Confining the equilibrium size of ¹A₁′ in two electrons on charges 1/3, 1/2, 1/2 and 1/2 (centred triangle)

Two electrons move in the continuum around fixed point charges: X(2), X(3) and X(4) form an equilateral triangle, at a distance R from X(1) at its centre. In atomic units Ĥ = h₁ + h₂ + 1/r₁₂ + C/R, with h = −∇²/2 − (1/3)/r_X(1) − (1/2)/r_X(2) − (1/2)/r_X(3) − (1/2)/r_X(4). Here C/R is the centres' exact repulsion, so C is 3·(1/6)/1 + 3·(1/4)/1.732 ≈ 0.933. The point group is D3h, with X(1) at (0, 0, 0)R, X(2) at (1.00, 0, 0)R, X(3) at (−0.50, 0.87, 0)R and X(4) at (−0.50, −0.87, 0)R. E(R) is the lowest level in ¹A₁′ (totally symmetric). Where is its minimum, with the shape held fixed?

Bounds are rounded outwards (lower ones down, upper ones up), C is rounded down in the bound for small R, and each chord's constant term comes from its rounded slope. Gaps and percentages come from the printed numbers, and the gaps are rounded up.

At each size, h is replaced by certified lower bounds on its levels, and 1/r₁₂ by the smaller (Q r₁₂ Q)⁻¹ on a set Q of orbital pairs. That is Bazley's lower bound on E, and it also gives a ρ below the next level. A normalized ψ of K correlated Gaussians gives the upper bound λ, with residual r = (Ĥ − λ)ψ. For a shift c that makes Ĥ + c positive, (Ĥ − E)(Ĥ − ρ)/(Ĥ + c) ≥ 0. This weighted form of Temple's inequality puts E within the gap μ(ρ + c)/(ρ − λ) of λ, for a certified μ ≥ ⟨r|(Ĥ + c)⁻¹|r⟩, rounded up far enough to cover the rounding of λ. An uncertified scan with a small basis locates the well and guides the choice of sizes. At R = 1.52, where ρ = −0.302 and c = 1.697:

K | λ | weighted gap
8 | −0.5053 | 0.00252·1.395/0.2033 ≤ 0.0173
16 | −0.50616 | 0.000367·1.395/0.20416 ≤ 0.00251
32 | −0.506289 | 4.47×10⁻⁵·1.395/0.204289 ≤ 0.000306
64 | −0.5063046 | 4.07×10⁻⁶·1.395/0.2043046 ≤ 0.0000278
128 | −0.50630595 | 4.54×10⁻⁷·1.395/0.20430595 ≤ 0.00000310

The well's lowest upper bound is U = −0.50630595, at R = 1.52. Other sizes, each with its own c, can do with fewer Gaussians where they lie well above that:

R | Bazley | ρ | K | λ | weighted gap | best lower bound L | seconds
0.5 | 0.0334 | 0.438 | 8 | 0.0576 | 0.00313·3.012/0.3804 ≤ 0.0248 | 0.0334 | 4.4
1.1 | −0.4913 | −0.218 | 16 | −0.47614 | 0.000363·1.724/0.25814 ≤ 0.00243 | −0.47857 | 5.4
1.41 | −0.5170 | −0.288 | 64 | −0.5049913 | 3.48×10⁻⁶·1.461/0.2169913 ≤ 0.0000235 | −0.5050148 | 14
1.49 | −0.5173 | −0.297 | 128 | −0.50623598 | 3.34×10⁻⁷·1.427/0.20923598 ≤ 0.00000228 | −0.50623826 | 49
1.508 | −0.5171 | −0.300 | 128 | −0.50630127 | 3.70×10⁻⁷·1.412/0.20630127 ≤ 0.00000254 | −0.50630381 | 50
1.52 | −0.5170 | −0.302 | 128 | −0.50630595 | 4.54×10⁻⁷·1.395/0.20430595 ≤ 0.00000310 | −0.50630905 | 55
1.524 | −0.5169 | −0.301 | 128 | −0.50630089 | 3.85×10⁻⁷·1.397/0.20530089 ≤ 0.00000262 | −0.50630351 | 51
1.545 | −0.5166 | −0.303 | 128 | −0.50622178 | 3.24×10⁻⁷·1.384/0.20322178 ≤ 0.00000221 | −0.50622399 | 44
1.64 | −0.5144 | −0.311 | 64 | −0.5048910 | 3.92×10⁻⁶·1.331/0.1938910 ≤ 0.0000270 | −0.5049180 | 13
2.1 | −0.4915 | −0.328 | 32 | −0.485552 | 4.59×10⁻⁵·1.138/0.157552 ≤ 0.000332 | −0.485884 | 7.2
4.5 | −0.3690 | −0.315 | 8 | −0.3669 | 0.00227·0.618/0.0519 ≤ 0.0271 | −0.3690 | 4.8
9.5 | −0.2873 | −0.234 | 8 | −0.2859 | 0.000999·0.728/0.0519 ≤ 0.0141 | −0.2873 | 12

Scaling lengths by R turns R²Ĥ into a kinetic energy plus R times a fixed potential, so R²E is concave and lies above its chords. Between sizes a and b, R²(E − U) is therefore at least its own chord less |U|(R − a)(b − R). Give each size with L > U the reach w = R√((L − U)/|U|), rounded down. By Cauchy–Schwarz, E stays above U between two sizes whose reaches add up to more than the step between them:

R | L − U | w | w + next w, against the step
0.5 | 0.53970595 | 0.516 | 0.773 > 0.6
1.1 | 0.02773595 | 0.257 | 0.3282 > 0.31
1.41 | 0.00129115 | 0.0712 | 0.0884 > 0.08
1.49 | 0.00006769 | 0.0172 | 0.0203 > 0.018
1.508 | 0.00000214 | 0.0031 | —
1.52 | −0.00000310 | no reach | —
1.524 | 0.00000244 | 0.00334 | 0.02294 > 0.021
1.545 | 0.00008196 | 0.0196 | 0.1054 > 0.095
1.64 | 0.00138795 | 0.0858 | 0.5068 > 0.46
2.1 | 0.02042195 | 0.421 | 2.761 > 2.4
4.5 | 0.13730595 | 2.34 | 8.58 > 5
9.5 | 0.21900595 | 6.24 | —

For small R, uniting the centres and dropping the electrons' repulsion (1s², charge 11/6) gives E ≥ −121/36 + 0.933/R, which is at least −0.26 up to R = 0.3. Its reach there is 0.209, and 0.725 > 0.2 joins it to R = 0.5. For large R, the lowest level of h is above −0.2292 at R = 9.5 and never falls on stretching (Lieb and Simon), so from there on E ≥ −0.4584 > U. Over all R, then, E is lowest between R = 1.508 and 1.524 (±0.53%). The chords there, rounded down to R²E ≥ 1.16205073 − 1.53409682R and 1.16796531 − 1.53798799R, keep E above −0.5063147 and −0.5063091, so that minimum is in [−0.5063147, −0.50630595]. The minimum is between 0.25630595 and 0.2563147 below separated centres with one 1s electron on a charge 1/2 and one 1s electron on another charge 1/2 (−1/8 − 1/8 = −0.25), a depth known to ±0.0017%. Other ways of breaking up, or of changing shape, may lie lower. Bazley's bounds alone first exceed U at R = 1.1 and 2.1, going outwards.